Bottom of the lowest band, from local energies, in an orthorhombic lattice with space group Pna2₁

A particle in the infinite continuum has H = −∇² + V, where

V = −0.8 C₁ − 0.8 C₂ − 0.6 C₃ + 0.8 C₄
C₁ = cos x cos y
C₂ = sin y sin z
C₃ = sin y cos z
C₄ = sin x cos y sin z

The coordinates are the phases bᵢ·r of the cell's reciprocal basis, so ∇² = ∂x² + 1.5∂y² + 2∂z², with energies in units of ħ²b₁²/2m. Reciprocal vectors G = (h, j, l) have integer entries, and |G|² = h² + 1.5j² + 2l². Bound the least energy E₀, which is measured from V's mean.

Bounds are rounded outwards (lower ones down, upper ones up). Percentages come from the printed numbers.

Term by term V ≥ −(0.8×1 + 0.8×1 + 0.6×1 + 0.8×1) = −3, and subdividing the cell proves V ≥ v = −1.46. To improve on E₀ ≥ −1.46, write H = (∇ + ∇S)†·(∇ + ∇S) + ε, with S real and periodic. Here ε = V + ∇²S − |∇S|² is the local energy of exp(−S). The first term is nonnegative and annihilates exp(−S), so min ε ≤ E₀ ≤ max ε (Barta).

Build S from C₁, C₂, C₃ and C₄. Each symmetrized wave C below has −∇²C = tC, so its coefficient in ∇Cᵢ·∇Cⱼ is that in CᵢCⱼ times (tᵢ + tⱼ − t)/2.

wave | t | size at most
C₁ | 2.5 | 1
C₂ | 3.5 | 1
C₃ | 3.5 | 1
C₄ | 4.5 | 1
C₅ = cos 2x | 4 | 1
C₆ = sin 2x sin z | 6 | 1
C₇ = cos 2y | 6 | 1
C₈ = sin x sin 2y | 7 | 1
C₉ = cos 2z | 8 | 1
C₁₀ = sin 2z | 8 | 1
C₁₁ = cos x sin 2y sin z | 9 | 1
C₁₂ = cos x sin 2y cos z | 9 | 1
C₁₃ = cos 2x cos 2y | 10 | 1
C₁₄ = sin 2x cos 2y sin z | 12 | 1
C₁₅ = cos 2x cos 2z | 12 | 1
C₁₆ = cos 2y cos 2z | 14 | 1
C₁₇ = cos 2y sin 2z | 14 | 1
C₁₈ = sin x sin 2y cos 2z | 15 | 1
C₁₉ = sin x sin 2y sin 2z | 15 | 1
C₂₀ = cos 2x cos 2y cos 2z | 18 | 1

C₁² = 1/4 + (1/4) C₅ + (1/4) C₇ + (1/4) C₁₃, so |∇C₁|² = 5/8 + (1/8) C₅ − (1/8) C₇ − (5/8) C₁₃
C₁C₂ = (1/2) C₁₁, so ∇C₁·∇C₂ = −(3/4) C₁₁
C₁C₃ = (1/2) C₁₂, so ∇C₁·∇C₃ = −(3/4) C₁₂
C₁C₄ = (1/4) C₆ + (1/4) C₁₄, so ∇C₁·∇C₄ = (1/8) C₆ − (5/8) C₁₄
C₂² = 1/4 − (1/4) C₇ − (1/4) C₉ + (1/4) C₁₆, so |∇C₂|² = 7/8 − (1/8) C₇ + (1/8) C₉ − (7/8) C₁₆
C₂C₃ = (1/4) C₁₀ − (1/4) C₁₇, so ∇C₂·∇C₃ = −(1/8) C₁₀ + (7/8) C₁₇
C₂C₄ = (1/4) C₈ − (1/4) C₁₈, so ∇C₂·∇C₄ = (1/8) C₈ + (7/8) C₁₈
C₃² = 1/4 − (1/4) C₇ + (1/4) C₉ − (1/4) C₁₆, so |∇C₃|² = 7/8 − (1/8) C₇ − (1/8) C₉ + (7/8) C₁₆
C₃C₄ = (1/4) C₁₉, so ∇C₃·∇C₄ = −(7/8) C₁₉
C₄² = 1/8 − (1/8) C₅ + (1/8) C₇ − (1/8) C₉ − (1/8) C₁₃ + (1/8) C₁₅ − (1/8) C₁₆ + (1/8) C₂₀, so |∇C₄|² = 9/16 − (5/16) C₅ + (3/16) C₇ − (1/16) C₉ + (1/16) C₁₃ − (3/16) C₁₅ + (5/16) C₁₆ − (9/16) C₂₀

For S = s₁C₁ + s₂C₂ + s₃C₃ + s₄C₄, ε has mean −0.625 s₁² − 0.875 s₂² − 0.875 s₃² − 0.5625 s₄², and its terms include C₁ times −0.8 − 2.5 s₁, C₂ times −0.8 − 3.5 s₂, C₃ times −0.6 − 3.5 s₃ and C₄ times 0.8 − 4.5 s₄.

The coefficients −0.32, −8/35, −6/35 and 8/45 would make ∇²S cancel V. Tuned for a term-by-term estimate, S = −0.32 C₁ − 0.23 C₂ − 0.17 C₃ + 0.18 C₄ gives
ε = −0.1538 + 0.005 C₂ − 0.005 C₃ − 0.01 C₄ − 0.002675 C₅ + 0.0144 C₆ + 0.01695 C₇ + 0.01035 C₈ − 0.000975 C₉ + 0.009775 C₁₀ + 0.1104 C₁₁ + 0.0816 C₁₂ + 0.061975 C₁₃ − 0.072 C₁₄ + 0.006075 C₁₅ + 0.010875 C₁₆ − 0.068425 C₁₇ + 0.07245 C₁₈ − 0.05355 C₁₉ + 0.018225 C₂₀.
The waves add up to at most 0.6307 in size, so E₀ ≥ −0.785.

Tuned for the true minimum, S = −0.27 C₁ − 0.21 C₂ − 0.15 C₃ + 0.17 C₄ gives
ε = −0.12009375 − 0.125 C₁ − 0.065 C₂ − 0.075 C₃ + 0.035 C₄ − 0.00008125 C₅ + 0.011475 C₆ + 0.01201875 C₇ + 0.008925 C₈ − 0.00089375 C₉ + 0.007875 C₁₀ + 0.08505 C₁₁ + 0.06075 C₁₂ + 0.04375625 C₁₃ − 0.057375 C₁₄ + 0.00541875 C₁₅ + 0.00986875 C₁₆ − 0.055125 C₁₇ + 0.062475 C₁₈ − 0.044625 C₁₉ + 0.01625625 C₂₀.
At (0, π/2, 0), ε ≈ −0.273, and subdivision proves −0.289 ≤ ε ≤ 0.16 everywhere.

Since min ε is concave in S, it can be maximized numerically, and then proved by subdivision. The listed waves join S in order of their terms' sizes in the last ε above. The shortfall is measured from the upper end of −0.14859 ≤ E₀ ≤ −0.14858, which Ritz's method and a Schur complement give in 483 fully symmetric functions (the ground state is positive, so it has that symmetry).

waves in S | rounded coefficients of C₁, C₂, C₃, C₄ | E₀ ≥ | relative shortfall | time
C₁, C₂, C₃ and C₄ | −0.26, −0.21, −0.15, 0.17 | −0.281 | 89% | 75 ms
+ C₁₁, C₁₈ | −0.26, −0.21, −0.15, 0.17 | −0.280 | 88% (little gain) | 0.3 s
+ C₁₂, C₁₄, C₁₇ | −0.28, −0.22, −0.16, 0.18 | −0.229 | 54% | 0.3 s
+ C₆, C₇, C₁₃, C₁₉, C₂₀ | −0.31, −0.22, −0.17, 0.18 | −0.177 | 19% | 2.4 s
+ C₅, C₈, C₉, C₁₀, C₁₅, C₁₆ | −0.31, −0.22, −0.17, 0.17 | −0.166 | 12% | 0.5 s
+ 20 more from the previous row's ε | −0.31, −0.23, −0.17, 0.18 | −0.1541 | 3.7% | 0.9 s

Second-order perturbation theory gives −0.8²×(1/4)/2.5 − 0.8²×(1/4)/3.5 − 0.6²×(1/4)/3.5 − 0.8²×(1/8)/4.5 ≈ −0.1532, which is provably too low, by about 3.1% of |E₀|.

Scale V by λ, and compare the first row's bound and relative shortfall with those of the Schur complement on the 7 functions of least t, which lowers λV among the rest to a floor proved afresh for each λ. Barta's bounds use the unrounded coefficients.

λ | E₀ at most | floor of λV | rounded coefficients in S | Barta | Schur
0.25 | −0.00955609 | −0.365 | −0.078, −0.057, −0.042, 0.045 | −0.02069 (117%) | −0.00955653 (0.0046%)
1 | −0.14858 | −1.46 | −0.26, −0.21, −0.15, 0.17 | −0.281 (89%) | −0.14904 (0.31%)
4 | −1.82 | −5.84 | −0.68, −0.59, −0.40, 0.50 | −2.54 (40%) | −2.12 (16%)
16 | −13.5 | −23.4 | −1.5, −1.4, −0.90, 1.2 | −15.6 (16%) | −21.8 (61%)

Barta's bound is the higher only at λ = 16.